Spectral gap of a quantum graph with ten vertices and 16 wires

The wires are AI, EF of length 1; AB, AD, AH, BC, CH, DG, EG, EH, FH, GI, IJ of length 2; BF, CD, DE of length 4. The Hamiltonian is −d²/dx², with ψ continuous and outgoing slopes that add up to zero at each vertex, so λ₁ = 0. Bound the gap λ₂. Does an extra wire raise it or lower it?

Bounds are rounded outwards (lower ones down, upper ones up). Percentages and ratios come from the printed bounds.

Cutting IJ disconnects the graph, so rearrangement compares it only with an interval of the same length 36 (Nicaise): λ₂ ≥ π²/1296 ≥ 0.00761.

From above, take ψ linear on each wire, with A = 2, B = −3, C = −3, D = 2, E = −1, F = −3, G = 3, H = −2, I = 5, J = 8.

wire | ℓ | ∫ψ′² | ∫ψ | ∫ψ²
AB | 2 | 25/2 | −1 | 14/3
AD | 2 | 0 | 4 | 8
AH | 2 | 8 | 0 | 8/3
AI | 1 | 9 | 7/2 | 13
BC | 2 | 0 | −6 | 18
BF | 4 | 0 | −12 | 36
CD | 4 | 25/4 | −2 | 28/3
CH | 2 | 1/2 | −5 | 38/3
DE | 4 | 9/4 | 2 | 4
DG | 2 | 1/2 | 5 | 38/3
EF | 1 | 4 | −2 | 13/3
EG | 2 | 8 | 2 | 14/3
EH | 2 | 1/2 | −3 | 14/3
FH | 2 | 1/2 | −5 | 38/3
GI | 2 | 2 | 8 | 98/3
IJ | 2 | 9/2 | 13 | 86
all | 36 | 117/2 | 3/2 | 266

With its mean removed, λ₂ ≤ (117/2)/(266 − (3/2)²/36) = 936/4255 ≤ 0.2200.

On all such functions, ∫ψ′² − 0.21∫ψ² has the diagonal (2.01, 0.69, 0.69, 0.66, 1.62, 1.26, 1.08, 1.44, 1.65, 0.36) and the off-diagonals −1.035 for ℓ = 1, −0.57 for ℓ = 2 and −0.39 for ℓ = 4. Of its pivots 2.01, 0.528, 0.075, −3.79, 1.66, 1.16, 0.941, 1.96, 0.989, 0.032, one is negative, so these functions' gap exceeds 0.21. The rest of a general ψ vanishes at the vertices, adds its energy without a cross term, and costs at least π²/16. By Cauchy–Schwarz, 1/λ₂ ≤ 1/0.21 + 16/π², so λ₂ ≥ 0.1566. Dividing the wires into equal elements, the same two arguments give:

length | nodes | lower | upper | width/upper | time
1 | 30 | 0.1964 | 0.2005 | 2.0% | 3 ms
1/2 | 66 | 0.19700 | 0.19800 | 0.51% | 6 ms
1/4 | 138 | 0.19714 | 0.19739 | 0.13% | 20 ms
1/8 | 282 | 0.197174 | 0.197237 | 0.032% | 90 ms

On a wire of length ℓ, a solution of energy k² is fixed by its end values, which allows an exact count. The number of levels below k² is Σ⌊kℓ/π⌋ plus the number of negative Gaussian pivots of the vertex matrix with diagonal Σ cot kℓ and off-diagonals −1/sin kℓ.

Here every kℓ is below π, so only the pivots count.

k | pivots, A to J | count
0.44405 | 4.54, 1.05, −0.161, 14.1, 3.45, 2.10, 1.69, 3.64, 2.04, 6.3×10⁻⁵ | 1
0.44406 | 4.54, 1.05, −0.161, 14.1, 3.45, 2.10, 1.69, 3.64, 2.04, −5.0×10⁻⁵ | 2

The count alone gives 0.1971804 ≤ λ₂ ≤ 0.1971893, and its lower bound is 26 times the first one.

An extra wire adds both a connection and some length. The same count is repeated for four of the 45 pairs of vertices, starting where the trial ψ differs most.

added | ℓ | trial ψ at its vertices | new λ₂ ≥ | new λ₂ ≤ | change of midpoint
BJ | 1 | −3, 8 | 0.23282 | 0.23283 | +18%
BJ | 3 | −3, 8 | 0.19216 | 0.19217 | −2.5%
BJ | 8 | −3, 8 | 0.088975 | 0.088976 | −55%
DJ | 1 | 2, 8 | 0.19668 | 0.19669 | −0.25%
DJ | 3 | 2, 8 | 0.16957 | 0.16958 | −14%
DJ | 8 | 2, 8 | 0.087867 | 0.087868 | −55%
DH | 1 | 2, −2 | 0.21047 | 0.21048 | +6.7%
DH | 3 | 2, −2 | 0.20531 | 0.20532 | +4.1%
DH | 8 | 2, −2 | 0.14432 | 0.14433 | −27%
BH | 1 | −3, −2 | 0.19501 | 0.19502 | −1.1%
BH | 3 | −3, −2 | 0.18429 | 0.18430 | −6.5%
BH | 8 | −3, −2 | 0.12029 | 0.12030 | −39%

Among these, the largest rise is 18%, for BJ of length 1, and the largest fall is 55%, for DJ of length 8.